15 spin-polarized fermions on Haldane's sphere at 2l = 30 with dipolar repulsion

N = 15 spin-polarized fermions share the 31 orbitals of one Landau level on a sphere, a finite shell with l = 15. That is the value 2l = (7/3) N − 5 of Jain's ν = 3/7 state. With n_m the number of pairs of angular momentum 2l − m (m odd), and Haldane's pseudopotentials V_m as coefficients,
H = 2.4006 n₁ + 0.3158 n₃ + 0.1457 n₅ + 0.0907 n₇ + 0.065 n₉ + 0.0506 n₁₁ + 0.0417 n₁₃ + 0.0357 n₁₅ + 0.0315 n₁₇ + 0.0286 n₁₉ + 0.0264 n₂₁ + 0.0249 n₂₃ + 0.0238 n₂₅ + 0.0231 n₂₇ + 0.0227 n₂₉.
These are the rounded values for 10/r³ in the n = 0 Landau level, with r the chord in magnetic lengths ℓ and radius √15. There is no neutralizing background. Bound the ground-state energy E.

Bounds are rounded outwards (lower ones down, upper ones up), and the certificate's constant down. Gaps come from the printed numbers.

The 15 numbers n_m ≥ 0 sum to 105. Spread evenly over the pair states they give 40.85, the mean energy of all 3.0×10⁸ states. The occupations 0111100000001111111000000011110 of the L_z orbitals give E ≤ 29.94. An unrestricted determinant (0.5 s) gives E ≤ 28.40. Gaps to the best upper bound are given as shares of the 12.45 gained below that mean.

Minimizing ⟨H⟩ over mean n_m, under conditions that every state obeys, bounds E from below. The rank-k density multipole has the square G_k = 15 + 2 Σ R_k(m) n_m ≥ 0, where the 6j symbol in R_k(m) = 31(−1)^m{15 15 30−m; 15 15 k} makes it a polynomial in x = (30 − m)(31 − m)/480 − 1: R₁ = x, R₂ = (480 x² + x − 160)/319.
With G₁ alone, the minimum 6.52 has n₉ ≈ 84.15 and n₁₁ = 855/41, where R₁ ≈ −0.038, −0.208 and G₁ = 0. Dually, with rounded multipliers, every V_m ≥ 0.0681 + 0.0843 R₁, and Σ R_k n_m ≥ −7.5, so E ≥ 105·0.0681 − 7.5·0.0843 ≥ 6.51.
With G₁ and G₂ alone, the minimum 9.38 has n₅ ≈ 29.04, n₇ ≈ 50.50 and n₂₉ ≈ 25.46, where R₂ ≈ −0.312, −0.467, 0.988 and G₁ = G₂ = 0. Dually, again with rounded multipliers, every V_m ≥ 0.1103 + 0.1906 R₁ + 0.1034 R₂, so E ≥ 105·0.1103 − 7.5·0.2940 ≥ 9.37.
With G₁, …, G₃ alone, the minimum 12.52 has n₃ ≈ 16.77, n₅ ≈ 39.09, n₁₇ ≈ 44.56 and n₁₉ ≈ 4.58, where R₃ ≈ −0.388, −0.426, 0.337, 0.139 and G₁ = G₂ = G₃ = 0.
With G₁, …, G₄ alone, the minimum 13.73 has n₃ ≈ 28.70, n₅ ≈ 16.98, n₁₃ ≈ 34.92, n₁₅ ≈ 13.98 and n₂₉ ≈ 10.41, where R₄ ≈ −0.403, −0.042, −0.034, −0.286, 0.958 and G₁ = G₂ = G₃ = G₄ = 0.
Each row gives the bound, and the multipole that its minimum violates most, both from unrounded n_m.
conditions | E ≥ | gap | worst multipole | time
G_k, k ≤ 1 | 6.52 | 176% | G₂ = −87 | <1 ms
G_k, k ≤ 2 | 9.38 | 153% | G₃ = −82 | <1 ms
G_k, k ≤ 3 | 12.52 | 128% | G₄ = −43 | 1 ms
G_k, k ≤ 4 | 13.73 | 118% | G₅ = −27 | 1 ms
G_k, k ≤ 5 | 14.06 | 115% | G₁₃ = −22 | 2 ms
G_k, k ≤ 6 | 14.06 | 115% | G₁₃ = −22 | 2 ms
G_k, k ≤ 8 | 14.06 | 115% | G₁₃ = −22 | 2 ms
G_k, k ≤ 10 | 14.07 | 115% | G₁₃ = −22 | 4 ms
G_k, k ≤ 12 | 14.07 | 115% | G₁₃ = −22 | 5 ms
G_k, k ≤ 16 | 15.31 | 105% | all ≥ 0 | 8 ms

A rounded certificate for the full linear program subtracts
0.691 G₁ + 0.747 G₂ + 0.554 G₃ + 0.28 G₄ + 0.077 G₅ + 0.009 G₁₀ + 0.081 G₁₁ + 0.176 G₁₂ + 0.229 G₁₃ + 0.199 G₁₄ + 0.112 G₁₅ + 0.023 G₁₆
from H, leaving the constant −47.67000 and pair energies ≥ 0.59928. So E ≥ 105·0.59928 − 47.67000 ≥ 15.25. The best trial state's excess of 13.15 over that sits, by unrounded values, in G₃ (20%), G₂ (15%), G₄ (14%), G₁₃ (10%), G₁₂ (9%) and G₁₄ (9%), with the other 23% in smaller terms. The unrounded certificate, which isn't printed, proves the stronger 15.31.

For cubic O, O†O + OO† has no three-body part, so it constrains the n_m too. Its positivity for O = a†a†a† (T1: 41 blocks up to 5×5, 60 ms) gives 19.35 (gap 73%). Adding O = a†a†a (T2: 45 blocks up to 15×15, 0.3 s) gives 22.15 (gap 50%). In all, 22.15 ≤ E ≤ 28.40, with the lower bound from the run with T2, whose own certificate isn't printed.

The mean n_m for m ≤ 19 at each optimum, and the structure factor from all the unrounded n_m (uncertified):
m | x | spread evenly | linear program | + T1, T2 | best trial
1 | 0.81 | 13.32 | 0.72 | 4.44 | 7.57
3 | 0.58 | 12.42 | 30.84 | 21.20 | 16.52
5 | 0.35 | 11.52 | 6.19 | 11.66 | 12.32
7 | 0.15 | 10.61 | 1.03 | 6.94 | 8.33
9 | −0.04 | 9.71 | 16.85 | 8.94 | 9.45
11 | −0.21 | 8.81 | 8.22 | 11.36 | 10.69
13 | −0.36 | 7.90 | 13.58 | 9.64 | 9.44
15 | −0.50 | 7.00 | 0.48 | 7.51 | 7.01
17 | −0.62 | 6.10 | 12.48 | 5.40 | 5.29
19 | −0.73 | 5.19 | 0 | 4.61 | 4.78
G_k/15 for k = 1, …, 12, linear program: 0, 0, 0, 0, 0, 1.60, 2.60, 2.21, 0.81, 0, 0, 0.
+ T1, T2: 0.00, 0.05, 0.13, 0.25, 0.45, 1.46, 1.77, 1.08, 0.75, 0.55, 0.39, 0.27.
Best trial: 0.06, 0.18, 0.31, 0.45, 0.57, 1.02, 1.37, 0.73, 0.67, 0.60, 0.52, 0.45.

Adding ⟨H⟩ ≤ 28.4 and extremizing each quantity proves that every ground state has 4.43 ≤ ⟨n₁⟩ ≤ 7.99, 10.83 ≤ ⟨n₃⟩ ≤ 22.10, 2.47 ≤ ⟨G₇⟩ ≤ 37.63 and G₁ ≤ 9.90. As L(L + 1) = 240 G₁, its angular momentum is L ≤ 48, out of a possible 120.